A lower bound worked in full for H₂CNCN with C1–N1 at 1.8 Å, (4e, 4o)

The model geometry is planar Cs, with these bond lengths in Å: C1–N1 1.23; C2–N1 1.30; C2–N2 1.15; C1–H1 1.08; C1–H2 1.09. Angles: N1–C2–N2 180°, C2–N1–C1 135°, H1–C1–N1 119°, H2–C1–N1 124°. Dihedral: C2–N1–C1–H1 180°. From there C1–N1 is set to 1.8 Å, the pieces moving rigidly. H is the Coulomb Hamiltonian of 4 electrons in the 4 natural orbitals of a ¹A′ CASSCF/cc-pVDZ solution, with 12 inner orbitals (11 a′, 1 a″) kept full.

Orbitals (Cs labels; main atomic weights):
1 (a′): σ(C1–N1); N1 2p 51%, C1 2p 31%
2 (a″): π(C1–N1); N1 2p 50%, C1 2p 44%
3 (a″): π*(C1–N1); C1 2p 55%, N1 2p 39%
4 (a′): σ*(C1–N1); C1 2p 40%, N1 2p 29%, C1 2s 16%

With E_pq = Σ_σ a†_pσ a_qσ, and leaving out the constant energy of the nuclei and inner orbitals, H = Σ h_pq E_pq + ½ Σ (pq|rs)(E_pq E_rs − δ_qr E_ps). The integrals below, rounded to whole millihartrees (mEh), define this finite model, whose lower bounds say nothing about the continuum. Those not related to them by permutation symmetry are zero.
h₁₁ = −2048, h₂₂ = −1649, h₃₃ = −1536, h₄₄ = −1620, h₁₄ = 112, h₂₃ = −131
(11|11) = 575, (22|22) = 419, (33|33) = 451, (44|44) = 604, (11|22) = 440, (11|33) = 439, (11|44) = 570, (22|33) = 427, (22|44) = 453, (33|44) = 469
(12|12) = 31, (13|13) = 17, (14|14) = 178, (23|23) = 170, (24|24) = 26, (34|34) = 33
(11|14) = −49, (11|23) = 43, (12|13) = 2, (12|34) = −29, (13|24) = −20, (13|34) = 2, (14|22) = −30, (14|23) = −138, (14|33) = −7, (14|44) = −14, (22|23) = 35, (23|33) = 2, (23|44) = 10, (24|34) = −3

Enclose its lowest singlet energy E by a trial state and a certificate short enough to check.

Energy bounds are rounded outwards (lower ones down, upper ones up), and floors on eigenvalues and the certificate's constant are rounded down. Gaps come from the printed energies.

The determinant Φ with occupations |2200⟩ has E₀ = 2h₁₁ + 2h₂₂ + (11|11) + (22|22) + 4(11|22) − 2(12|12) = −4702. These orthogonal functions have its spin:
E₃₂²Φ/2, with coupling to Φ (23|23) = 170, lies −2h₂₂ + 2h₃₃ − (22|22) + (33|33) − 4(11|22) + 4(11|33) + 2(12|12) − 2(13|13) = 282 above it
E₄₁²Φ/2, with coupling to Φ (14|14) = 178, lies −2h₁₁ + 2h₄₄ − (11|11) + (44|44) − 4(11|22) + 4(22|44) + 2(12|12) − 2(24|24) = 947 above it
E₃₂E₄₁Φ, with squared norm 4 and coupling to Φ −2(13|24) + 4(14|23) = −512
E₃₁²E₄₂²Φ/4, with coupling to Φ 0
On Φ and these, H − E₀ has the lower triangle [0; 170, 282; 178, 0, 947; −512, −494, −494, 3766; 0, 178, 170, −512, 1255]. The coefficients 1, −0.37, −0.15, 0.07, 0.09 give E ≤ −4702 − 149.2806/1.1871 ≤ −4827.75. Full CI, which is numerically exact, gives E ≤ −4835.791, so the correlation energy E₀ − E is 133.791 mEh.

On 4 electrons, H is a sum over pairs of K = (h + h′)/3 + v, where h and h′ act on the pair's two electrons and v is their repulsion. A singlet has on average 3 singlet and 3 triplet pairs. Each costs at least K's lowest eigenvalue for its spin (the D condition). The normalized pair 11 has 2×(−2048)/3 + 575 = −790.3, and 12 has (−2048 − 1649)/3 + 440 ± 31. Here are K's blocks, as rounded lower triangles, each with a floor on its eigenvalues that was proved by exact elimination.
Singlet 11, 14, 22, 23, 33, 44: [−790.3; −16.5, −474.7; 31.0, 0, −680.3; 2.8, −49.0, −12.3, −464.7; 17.0, 2.8, 170.0, −58.9, −573.0; 178.0, 33.0, 26.0, −4.2, 33.0, −476.0] ≥ −875.4
Singlet 12, 13, 24, 34: [−761.3; 1.3, −738.7; 7.3, −167.0, −610.7; −158.0, 32.3, −36.7, −550.0] ≥ −858.3
Triplet 12, 13, 24, 34: [−823.3; −2.7, −772.7; −7.3, 109.0, −662.7; 118.0, −28.3, −30.7, −616.0] ≥ −877.7
Triplet 14, 23: [−830.7; −9.0, −804.7] ≥ −833.6
So E ≥ −3×875.4 − 3×877.7 = −5259.3, a gap of 317% of the correlation energy.

Holes give the Q condition. The full shell has the Fock elements F₁₁ = −2048 + 575 + 2×440 − 31 + 2×439 − 17 + 2×570 − 178 = 1199, F₂₂ = −1649 + 419 + 2×440 − 31 + 2×427 − 170 + 2×453 − 26 = 1183, F₃₃ = −1536 + 451 + 2×439 − 17 + 2×427 − 170 + 2×469 − 33 = 1365, F₄₄ = −1620 + 604 + 2×570 − 178 + 2×453 − 26 + 2×469 − 33 = 1731, F₁₄ = −27 and F₂₃ = 13, and the energy tr(h + F) = −1375. Its 4 holes have −F for h and the same repulsion, and form 3 singlet and 3 triplet pairs.
Singlet 11, 14, 22, 23, 33, 44: [−224.3; −56.6, −228.7; 31.0, 0, −369.7; 2.8, −49.0, 43.4, −252.3; 17.0, 2.8, 170.0, −3.3, −459.0; 178.0, −7.1, 26.0, −4.2, 33.0, −550.0] ≥ −633.5
Singlet 12, 13, 24, 34: [−323.0; 40.7, −398.7; −21.0, −167.0, −492.3; −158.0, 4.0, 2.7, −530.0] ≥ −625.8
Triplet 12, 13, 24, 34: [−385.0; 36.7, −432.7; 21.0, 109.0, −544.3; 118.0, 0, 8.7, −596.0] ≥ −650.8
Triplet 14, 23: [−584.7; −9.0, −592.3] ≥ −598.3
So E ≥ −1375 − 3×633.5 − 3×650.8 = −5227.9, a gap of 293%.

Subtracting squares first does better. Let γ_pq = ⟨E_pq⟩ and Γ_pq,rs = Σ_στ ⟨a†_pσ a†_qτ a_sτ a_rσ⟩ = Γ_qp,sr = Γ_rs,pq in a real state, so that ⟨H⟩ = Σ h_pq γ_pq + ½ Σ (pr|qs) Γ_pq,rs. ‖B‖² is ⟨B†B⟩ summed over any spin components, P†_pq = a†_p↑a†_q↓ + a†_q↑a†_p↓ (one term if p = q), and σ_pq = a†_p σ a_q with Pauli's matrices.
s₁ = ‖E₁₄ − 0.83E₂₃ − 0.52E₃₂ + 0.31E₄₁‖² = 0.0961γ₁₁ + 0.2704γ₂₂ + 0.6889γ₃₃ + γ₄₄ + 1.0961Γ₁₄,₄₁ + 0.9593Γ₂₃,₃₂ + 0.62Γ₁₁,₄₄ − 1.5546Γ₁₂,₄₃ − 1.9824Γ₁₃,₄₂ + 0.8632Γ₂₂,₃₃
s₂ = ‖E₁₂ − 0.58E₄₃‖² = γ₂₂ + 0.3364γ₃₃ + Γ₁₂,₂₁ + 0.3364Γ₃₄,₄₃ − 1.16Γ₁₃,₂₄
s₃ = ‖σ₁₁ + 0.39σ₂₂ + 0.19σ₁₄‖² = 3γ₁₁ + 0.4563γ₂₂ + 0.1083γ₄₄ + 1.14γ₁₄ − 3Γ₁₁,₁₁ − 0.78Γ₁₂,₁₂ − 1.56Γ₁₂,₂₁ − 0.0722Γ₁₄,₁₄ − 0.0361Γ₁₄,₄₁ − 0.4563Γ₂₂,₂₂ − 1.14Γ₁₁,₁₄ − 0.2964Γ₁₂,₂₄ − 0.1482Γ₁₂,₄₂
s₄ = ‖P†₁₁ + 0.2P†₄₄ + 0.17P†₂₂ + 0.06P†₃₃‖² = 1.0725 − γ₁₁ − 0.0289γ₂₂ − 0.0036γ₃₃ − 0.04γ₄₄ + 0.5Γ₁₁,₁₁ + 0.01445Γ₂₂,₂₂ + 0.0018Γ₃₃,₃₃ + 0.02Γ₄₄,₄₄ + 0.17Γ₁₁,₂₂ + 0.06Γ₁₁,₃₃ + 0.2Γ₁₁,₄₄ + 0.0102Γ₂₂,₃₃ + 0.034Γ₂₂,₄₄ + 0.012Γ₃₃,₄₄
s₅ = ‖E₁₄ + 0.27E₃₃ − 0.24E₃₂ + 0.18E₄₁‖² = 0.0324γ₁₁ + 0.0576γ₂₂ + 0.0729γ₃₃ + γ₄₄ − 0.1296γ₂₃ + 1.0324Γ₁₄,₄₁ + 0.0576Γ₂₃,₃₂ + 0.0729Γ₃₃,₃₃ + 0.36Γ₁₁,₄₄ − 0.48Γ₁₂,₄₃ − 0.0864Γ₁₃,₄₂ + 0.6372Γ₁₃,₄₃ − 0.1296Γ₂₃,₃₃
s₆ = ‖P†₂₂ + 0.39P†₃₃ − 0.19P†₁₁ − 0.02P†₄₄‖² = 1.1886 − 0.0361γ₁₁ − γ₂₂ − 0.1521γ₃₃ − 0.0004γ₄₄ + 0.01805Γ₁₁,₁₁ + 0.5Γ₂₂,₂₂ + 0.07605Γ₃₃,₃₃ + 0.0002Γ₄₄,₄₄ − 0.19Γ₁₁,₂₂ − 0.0741Γ₁₁,₃₃ + 0.0038Γ₁₁,₄₄ + 0.39Γ₂₂,₃₃ − 0.02Γ₂₂,₄₄ − 0.0078Γ₃₃,₄₄
s₇ = ‖P†₁₂ − 0.29P†₃₄ + 0.08P†₁₃‖² = 2.181 − 1.0064γ₁₁ − γ₂₂ − 0.0905γ₃₃ − 0.0841γ₄₄ + 0.0464γ₁₄ − 0.16γ₂₃ + Γ₁₂,₁₂ + Γ₁₂,₂₁ + 0.0064Γ₁₃,₁₃ + 0.0064Γ₁₃,₃₁ + 0.0841Γ₃₄,₃₄ + 0.0841Γ₃₄,₄₃ + 0.16Γ₁₂,₁₃ + 0.16Γ₁₂,₃₁ − 0.58Γ₁₂,₃₄ − 0.58Γ₁₂,₄₃ − 0.0464Γ₁₃,₃₄ − 0.0464Γ₁₃,₄₃
s₈ = ‖P†₁₃ + 0.07P†₃₄ − 0.06P†₁₂‖² = 2.017 − 1.0036γ₁₁ − 0.0036γ₂₂ − 1.0049γ₃₃ − 0.0049γ₄₄ − 0.14γ₁₄ + 0.12γ₂₃ + 0.0036Γ₁₂,₁₂ + 0.0036Γ₁₂,₂₁ + Γ₁₃,₁₃ + Γ₁₃,₃₁ + 0.0049Γ₃₄,₃₄ + 0.0049Γ₃₄,₄₃ − 0.12Γ₁₂,₁₃ − 0.12Γ₁₂,₃₁ − 0.0084Γ₁₂,₃₄ − 0.0084Γ₁₂,₄₃ + 0.14Γ₁₃,₃₄ + 0.14Γ₁₃,₄₃

In ⟨H⟩ − 131s₁ − 37.6s₂ − 33.5s₃ − 248s₄ − 67s₅ − 83s₆ − 35.1s₇ − 8.2s₈, these coefficients change:
constant: −1.0725×248 − 1.1886×83 − 2.181×35.1 − 2.017×8.2 ≥ −457.73
γ₁₁: −2048 − 0.0961×131 − 3×33.5 + 248 − 0.0324×67 + 0.0361×83 + 1.0064×35.1 + 1.0036×8.2 ≈ −1868.71
γ₂₂: −1649 − 0.2704×131 − 37.6 − 0.4563×33.5 + 0.0289×248 − 0.0576×67 + 83 + 35.1 + 0.0036×8.2 ≈ −1615.87
γ₃₃: −1536 − 0.6889×131 − 0.3364×37.6 + 0.0036×248 − 0.0729×67 + 0.1521×83 + 0.0905×35.1 + 1.0049×8.2 ≈ −1618.85
γ₄₄: −1620 − 131 − 0.1083×33.5 + 0.04×248 − 67 + 0.0004×83 + 0.0841×35.1 + 0.0049×8.2 ≈ −1808.68
γ₁₄: 224 − 1.14×33.5 − 0.0464×35.1 + 0.14×8.2 ≈ 185.33
γ₂₃: −262 + 0.1296×67 + 0.16×35.1 − 0.12×8.2 ≈ −248.68
Γ₁₁,₁₁: 287.5 + 3×33.5 − 0.5×248 − 0.01805×83 ≈ 262.5
Γ₁₂,₁₂: 440 + 0.78×33.5 − 35.1 − 0.0036×8.2 ≈ 431
Γ₁₂,₂₁: 31 − 37.6 + 1.56×33.5 − 35.1 − 0.0036×8.2 ≈ 10.53
Γ₁₃,₁₃: 439 − 0.0064×35.1 − 8.2 ≈ 430.58
Γ₁₃,₃₁: 17 − 0.0064×35.1 − 8.2 ≈ 8.58
Γ₁₄,₁₄: 570 + 0.0722×33.5 ≈ 572.42
Γ₁₄,₄₁: 178 − 1.0961×131 + 0.0361×33.5 − 1.0324×67 ≈ −33.55
Γ₂₂,₂₂: 209.5 + 0.4563×33.5 − 0.01445×248 − 0.5×83 ≈ 179.7
Γ₂₃,₃₂: 170 − 0.9593×131 − 0.0576×67 ≈ 40.47
Γ₃₃,₃₃: 225.5 − 0.0018×248 − 0.0729×67 − 0.07605×83 ≈ 213.86
Γ₃₄,₃₄: 469 − 0.0841×35.1 − 0.0049×8.2 ≈ 466.01
Γ₃₄,₄₃: 33 − 0.3364×37.6 − 0.0841×35.1 − 0.0049×8.2 ≈ 17.36
Γ₄₄,₄₄: 302 − 0.02×248 − 0.0002×83 ≈ 297.02
Γ₁₁,₁₄: −98 + 1.14×33.5 = −59.81
Γ₁₁,₂₂: 31 − 0.17×248 + 0.19×83 = 4.61
Γ₁₁,₃₃: 17 − 0.06×248 + 0.0741×83 ≈ 8.27
Γ₁₁,₄₄: 178 − 0.62×131 − 0.2×248 − 0.36×67 − 0.0038×83 ≈ 22.74
Γ₁₂,₁₃: 86 − 0.16×35.1 + 0.12×8.2 ≈ 81.37
Γ₁₂,₂₄: 0.2964×33.5 ≈ 9.93
Γ₁₂,₃₁: 4 − 0.16×35.1 + 0.12×8.2 ≈ −0.63
Γ₁₂,₃₄: −40 + 0.58×35.1 + 0.0084×8.2 ≈ −19.57
Γ₁₂,₄₂: −60 + 0.1482×33.5 ≈ −55.04
Γ₁₂,₄₃: −276 + 1.5546×131 + 0.48×67 + 0.58×35.1 + 0.0084×8.2 ≈ −19.76
Γ₁₃,₂₄: −58 + 1.16×37.6 ≈ −14.38
Γ₁₃,₃₄: 4 + 0.0464×35.1 − 0.14×8.2 ≈ 4.48
Γ₁₃,₄₂: −276 + 1.9824×131 + 0.0864×67 ≈ −10.52
Γ₁₃,₄₃: −14 − 0.6372×67 + 0.0464×35.1 − 0.14×8.2 ≈ −56.21
Γ₂₂,₃₃: 170 − 0.8632×131 − 0.0102×248 − 0.39×83 ≈ 22.02
Γ₂₂,₄₄: 26 − 0.034×248 + 0.02×83 ≈ 19.23
Γ₂₃,₃₃: 4 + 0.1296×67 ≈ 12.68
Γ₃₃,₄₄: 33 − 0.012×248 + 0.0078×83 ≈ 30.67
Sharing each, unrounded, among its equal moments gives new integrals, and a new K.
Singlet 11, 14, 22, 23, 33, 44: [−720.80; 1.39, −686.93; 4.61, 0, −717.84; 2.83, −49.00, −9.12, −610.77; 8.27, 2.83, 22.02, −49.65, −651.52; 22.74, 23.88, 19.23, −4.24, 30.67, −611.74] ≥ −725.85
Singlet 12, 13, 24, 34: [−720.00; −1.08, −723.37; 8.34, −12.45, −662.52; −19.67, 5.02, −34.45, −659.14] ≥ −725.89
Triplet 12, 13, 24, 34: [−741.06; −0.45, −740.52; 1.59, −1.93, −714.52; 0.09, −0.54, −28.45, −693.86] ≥ −741.36
Triplet 14, 23: [−619.83; −9.00, −691.71] ≥ −692.83
So E ≥ −457.73 − 3×725.89 − 3×741.36 = −4859.48, a gap of 18%, and with the short trial state −4859.48 ≤ E ≤ −4827.75.

What each square buys, with the weights optimized afresh each time:
square | E ≥ with those up to it | E ≥ with all but it
s₁ | −5042 | −5170
s₂ | −4977.4 | −4896.9
s₃ | −4967.8 | −4944.5
s₄ | −4902.1 | −4953.3
s₅ | −4887.7 | −4893.6
s₆ | −4874.6 | −4887.2
s₇ | −4861.3 | −4874.5
s₈ | −4859.2 | −4861.3

A semidefinite program over all squares of aa, a†a† and a†a (DQG) certifies −4842.45 (a gap of 5.0%, in 0.02 s). Adding T1 and T2′, the sums of two squares of cubic operators whose three-electron terms cancel, gives −4836.623 (a gap of 0.62%, in 0.04 s).